A Delsarte–Yudin test of the axes through a Reed–Solomon code of length 2 and dimension 2 over GF(7) as a ground state of exp(−2r²) on ℝP¹¹

N = 49 undirected axes in ℝ¹² act as classical particles. Two at an angle θ have the distance r = sin θ. The energy E sums exp(−2r²) over all 1176 pairs, and E₀ is its minimum. The candidate is the axes through the values of all polynomials of degree below 2 over GF(7) at 2 fixed points, with each symbol replaced by a vertex of a regular simplex in ℝ⁶ centred at 0 and the whole vector normalized.

Bounds are rounded outwards (lower ones down, upper ones up). Unlike other decimals, differences from a bound (also as percentages) use its printed value.

Words that differ in w places have the inner product 1 − (7/12)w. Any 2 symbols determine a word, so inclusion–exclusion counts its partners as 12 at w = 1, 36 at w = 2. For axes these inner products are squared.

With t = cos²θ, a pair has f(t) = exp(2t − 2). The zonal polynomials of ℝP¹¹ are P₁ = (12t − 1)/11, P₂ = (224t² − 84t + 3)/143, P₃ = (384t³ − 288t² + 48t − 1)/143, … Decimals are calculated from unrounded values, and then rounded.
t | partners n | f | P₁ | P₂ | P₃
1/36 | 36 | 0.14306668 | −2/33 | 68/11583 | 29/34749
25/144 | 12 | 0.19151718 | 13/132 | −3131/92664 | 5149/1111968
So E/N = ½ Σ n f = 3.724303. The candidate's structure factors S_k = 1 + Σ n P_k are S₁ = 0, S₂ = 6223/7722, S₃ = 100597/92664, so it's a 1-design. Any configuration's S_k are sums of squares, and for h = Σ c_k P_k,
2E/N = 49c₀ − h(1) + Σ n (f − h) + Σ_(k≥1) c_k S_k.
A bound needs h ≤ f and c₁, c₂, … ≥ 0.

Interpolating f at its own 1/36, 1/36, 25/144, 25/144 gives Newton coefficients 0.14306668, 0.28613337, 0.31610465, 0.22117458, and h = 0.16387966 + 0.37121927 P₁ + 0.27533867 P₂ + 0.082364491 P₃. It proves E₀/N ≥ 3.5686, and misses the candidate by (c₂S₂ + c₃S₃)/2 ≈ 0.156.

With S₁ = 0 the 48 partners have the mean t = 37/576, so Jensen's inequality suggests a tangent nearby. At t = 1/15, f = 0.15463826 and f′ = 0.30927653, so the tangent is h = 0.15979287 + 0.28350349 P₁. The slack f − h = (t − 1/15)² f⁽²⁾(ξ)/2 is nonnegative, like every derivative of f. Hence E₀/N ≥ (49c₀ − h(1))/2 ≈ (49 × 0.15979287 − 0.44329636)/2, and
3.6932 ≤ E₀/N ≤ 3.7244.

These bounds differ by 0.0312, which is 15% of the 0.211 saved over random positions. Of the slack, 26.4% comes from t = 1/36 and 73.6% from t = 25/144. The candidate is not a ground state: numerical descent reaches a verified E/N ≤ 3.6994, which is below the candidate's E/N by 0.0249, or 80% of the gap. So 3.6932 ≤ E₀/N ≤ 3.6994.